Hydrogen in a hard sphere with a rhombic field

In atomic units and without spin, H = ½p² − 1/r + 0.09(x² − y²) in the continuum ball r < 4, with ψ = 0 at its wall. Enclose E, the lowest level with L_z ≡ 0 mod 2, even parity in y and even parity in z. Levels are counted within that sector.

Bounds are rounded outwards (lower ones and floors down, upper ones up). Gaps come from the printed numbers.

Split off U = 0.09(x² − y²), which is at least −1.44 in the ball. The rest separates, and local energies bound its first levels:
level | orbital (m) | at least | with U = −1.44
1 | 1s | −0.4833 | −1.9233
2 | 2s | 0.4202 | −1.0198
3 | 3d (0) | 0.6213 | −0.8187
4 | 3d (2) | 0.6213 | −0.8187
5 | 5g (0) | 1.7299 | 0.2899

Try f = (4 − r)Y(0, 0), where Y(ℓ, m) are normalized spherical harmonics with Condon–Shortley signs, taken real and going as cos mφ.
  (x² − y²)Y(0, 0) = r²[(2√15/15)Y(2, 2)], and ⟨r²⟩ = 32/7.
With ⟨½p²⟩ = 5/16 and ⟨1/r⟩ = 5/8, E ≤ 0.3125 − 0.625 ≤ −0.3125, and the variance is 0.2416. Temple's bound E ≥ ⟨H⟩ − variance/(ρ − ⟨H⟩) needs a floor ρ under level 2 but above ⟨H⟩, and −1.0198 is too low.

To raise it, replace U by sU − 1.44(1 − s), so that every level rises with s. A floor ρ for one level then stays valid at larger s. There, each negative root of (H − ρ)v = μ(H − ρ)²v in a basis gives a floor ρ + 1/μ for one of the levels below (Lehmann). With 168 polynomials, and each s chosen beforehand from their Ritz values:
s | floor used | new floors, from level 1 | seconds, given the matrices
0.65 | 0.2899 for level 5 | −0.9961, −0.2147, 0.0456, 0.2678 | 0.01
0.75 | 0.2678 for level 4 | −0.8552, −0.1052, 0.1840 | 0.009
1 | 0.1840 for level 3 | −0.5057, 0.1619 | 0.009
With ρ = 0.1619 as the floor for level 2, the single function f gives about −0.31250 − 0.2416/0.4744, so E ≥ −0.83. Four orthogonal functions, each normalized, do better:
function | row of H | row of H² | coefficient
(4 − r)Y(0, 0) | −0.313, 0.331, 0.257, 0 | 0.3393, 0.0697, 0.1924, 0.1857 | 15
(4 − r)(r − 2)Y(0, 0) | 0.331, 0.438, 0.272, 0.188 | 0.0697, 1.0386, 0.5940, 0.9212 | −1
r²(4 − r)Y(2, 2) | 0.257, 0.272, 0.750, 0.498 | 0.1924, 0.5940, 1.4824, 3.3235 | −4
r²(4 − r)(r − 14/5)Y(2, 2) | 0, 0.188, 0.498, 2.554 | 0.1857, 0.9212, 3.3235, 13.7235 | 1
That mixture has ⟨H⟩ ≈ −98.387/243 ≈ −0.405, ⟨H²⟩ ≈ 71.5366/243 ≈ 0.2944 and variance 0.130, so −0.64 ≤ E ≤ −0.40.

Lehmann's lower bound is Temple's for the best mixture. Here it and Ritz's upper bound use polynomials in r, x, y and z that vanish at the wall, and Δ ≈ 0.668 is the distance to level 2.
degree | functions | Lehmann from 0.1619 | Ritz | gap/Δ | seconds, given the matrices
1 | 1 | −0.83 | −0.31 | 0.78 | 0.004
2 | 2 | −0.71 | −0.43 | 0.42 | 0.004
3 | 5 | −0.578 | −0.495 | 0.12 | 0.004
4 | 8 | −0.5127 | −0.5044 | 0.012 | 0.004
5 | 14 | −0.50616 | −0.50549 | 0.0010 | 0.004
7 | 30 | −0.5056884 | −0.5056802 | 1.2e-5 | 0.006
9 | 55 | −0.50568442 | −0.50568396 | 6.9e-7 | 0.009
The first floor, −1.0198, is below E itself.

The best function has ⟨x² − y²⟩ ≈ −0.571 (f has 0), and its largest weights are 0.9761 on Y(0, 0), 0.0227 on Y(2, 2), 7.7e-4 on Y(2, 0), 3.9e-4 on Y(4, 4) and 1.6e-5 on Y(4, 2) (uncertified).

Scaling the applied field:
factor | steps in s | level 2's floor before | after | lower | upper
0.1 | 1 | 0.2762 | 0.4164 | −0.483462 | −0.483461
0.3 | 1 | −0.0118 | 0.3874 | −0.485048 | −0.485046
0.7 | 2 | −0.5878 | 0.2723 | −0.493489 | −0.493488
1 | 3 | −1.0198 | 0.1619 | −0.505685 | −0.505683
1.3 | 7 | −1.4518 | 0.0430 | −0.525412 | −0.525411